Local energies of the spin-(½, 1) XX chain

Each cell n ∈ ℤ has spins aₙ and bₙ of lengths ½ and 1 (ħ = 1), and

H = Σₙ [−(aˣₙbˣₙ + aʸₙbʸₙ) − (bˣₙaˣₙ₊₁ + bʸₙaʸₙ₊₁)].

Bound the ground-state energy per cell, e, by Barta's inequality with Jastrow functions.

Bounds are rounded outwards (lower ones down, upper ones and ⟨H⟩ up), but a fraction's decimal after ≈ is rounded to the nearest. Gaps come from the printed bounds.

No off-diagonal element in the z basis is positive. The ground state is then nonnegative, so for any ψ > 0, e is an average of the local energy Hψ/ψ per cell over configurations, and at least its minimum. For spins of length s and z component m, put ψ = φ Π √binomial(2s, s + m). A step from m to m ± 1 then contributes s ∓ m in place of a square root. A pattern lists the sites in the order a₁, b₁, a₂, … and repeats. In patterns, +, 0 and − are m = 1, 0 and −1.

For φ = 1 the local energy is 0 on ↑+, −1 on ↑0, −2 on ↑−, −0.5 on ↑+↑0 and −1.5 on ↑0↑−, and a search of all patterns finds nothing lower than −2.

For φ = Πₙ u^((bᶻₙ)²), lowering aᶻₙ and raising bᶻₙ multiplies φ by u^(2bᶻₙ + 1); lowering bᶻₙ and raising aᶻₙ₊₁, by u^(−2bᶻₙ + 1) (with the values before the move).

pattern | local energy | at u = 7/5
↑+ | 0 | 0.0000
↑0 | −u | −1.4000
↑− | −2u⁻¹ | −1.4286
↑+↑0 | −0.5u | −0.7000
↑0↑− | −u⁻¹ − 0.5u | −1.4143

Each piece of the local energy depends on at most two consecutive spins, so a configuration is a path through overlapping words, and the lowest is a cycle. The table shows a few, including the lowest from a search of them all, the pattern ↑−, so e ≥ −10/7 ≈ −1.4286.

For φ = Πₙ u^(2 (aᶻₙbᶻₙ + bᶻₙaᶻₙ₊₁)), lowering aᶻₙ and raising bᶻₙ multiplies φ by u^(−2bᶻₙ₋₁ − 2bᶻₙ + 2aᶻₙ₊₁ − 1); lowering bᶻₙ and raising aᶻₙ₊₁, by u^(−2aᶻₙ + 2bᶻₙ + 2bᶻₙ₊₁ − 1).

pattern | local energy | at u = 8/9
↑+ | 0 | 0.0000
↑0 | −1 | −1.0000
↑− | −2u⁴ | −1.2486
↑+↑0 | −0.5u⁻² | −0.6328
↑+↓− | −u⁻² | −1.2656
↑0↓+↓0↑− | −0.5 − u² | −1.2901

With words of four spins, the search finds no cycle below the pattern ↑0↓+↓0↑−, so e ≥ −209/162 ≈ −1.2901.

For φ = Πₙ u^(2 (aᶻₙbᶻₙ + bᶻₙaᶻₙ₊₁)) v^(2 aᶻₙaᶻₙ₊₁), lowering aᶻₙ and raising bᶻₙ multiplies φ by u^(−2bᶻₙ₋₁ − 2bᶻₙ + 2aᶻₙ₊₁ − 1) v^(−2aᶻₙ₋₁ − 2aᶻₙ₊₁); lowering bᶻₙ and raising aᶻₙ₊₁, by u^(−2aᶻₙ + 2bᶻₙ + 2bᶻₙ₊₁ − 1) v^(2aᶻₙ + 2aᶻₙ₊₂).

pattern | local energy | at u = 11/13, v = 15/16
↑+ | 0 | 0.0000
↑0 | −v⁻² | −1.1378
↑− | −2u⁴v⁻² | −1.1665
↑+↑0 | −0.5u⁻²v⁻² | −0.7946
↑+↓− | −u⁻²v² | −1.2276
↑0↑− | −1.5u²v⁻² | −1.2219
↑0↓+↓0 | −1/3 − (1/3)u⁻²v² − (2/3)u² | −1.2198

With words of five spins, the search finds no cycle below the pattern ↑+↓−, so e ≥ −1.2276.

A matrix-product state of bond dimension 32 gives e ≤ −1.157. Each row below optimizes one factor for every product of z components of its type and of even degree. Distances count places in the order above. The factors printed above were simplified, so a row of the same type can do better. A gap is the distance to −1.157 as a fraction of |e| ≈ 1.157.

products | factors | e ≥ | gap | some lowest patterns | ⟨H⟩ in ψ | time
one site | 1 | −1.415 | 22% | ↑0, ↓+, ↓0 | −0.942 | 0.01 s
pairs, distance ≤ 1 | 3 | −1.281 | 11% | ↑+↓−, ↑0↓0, ↑−↓+ | −1.088 | 0.01 s
pairs, distance ≤ 2 | 5 | −1.225 | 5.9% | ↑+↓−, ↑0↑−, ↑0↓0 | −1.102 | 0.02 s
pairs, distance ≤ 3 | 7 | −1.200 | 3.7% | ↑0↓0, ↑0↑0↓0↓0, ↑0↓+↓0↑− | −1.130 | 0.03 s
pairs, distance ≤ 4 | 9 | −1.192 | 3.0% | ↑0↓0, ↑0↑0↓0↓0, ↓+↓+↓0↓+↓+↓− | −1.133 | 0.2 s
degree ≤ 4, distance ≤ 2 | 9 | −1.225 | 5.9% | ↑+↓−, ↑0↓0, ↑−↓+ | −1.079 | 0.07 s
degree ≤ 4, distance ≤ 3 | 19 | −1.196 | 3.4% | ↑0↓0, ↑+↑+↓−↓−, ↑+↑−↓−↓+ | −1.133 | 0.3 s

So local energies and that state give −1.192 ≤ e ≤ −1.157. The lower bound comes from the optimized factors of the row “pairs, distance ≤ 4”, by a separate certificate that is not printed. For comparison, locally translation-invariant density matrices on seven spins give e ≥ −1.174 (2 s), a gap of 0.017, which is 2.1 times narrower than the 0.035 of local energies. Altogether, with those density matrices, −1.174 ≤ e ≤ −1.157.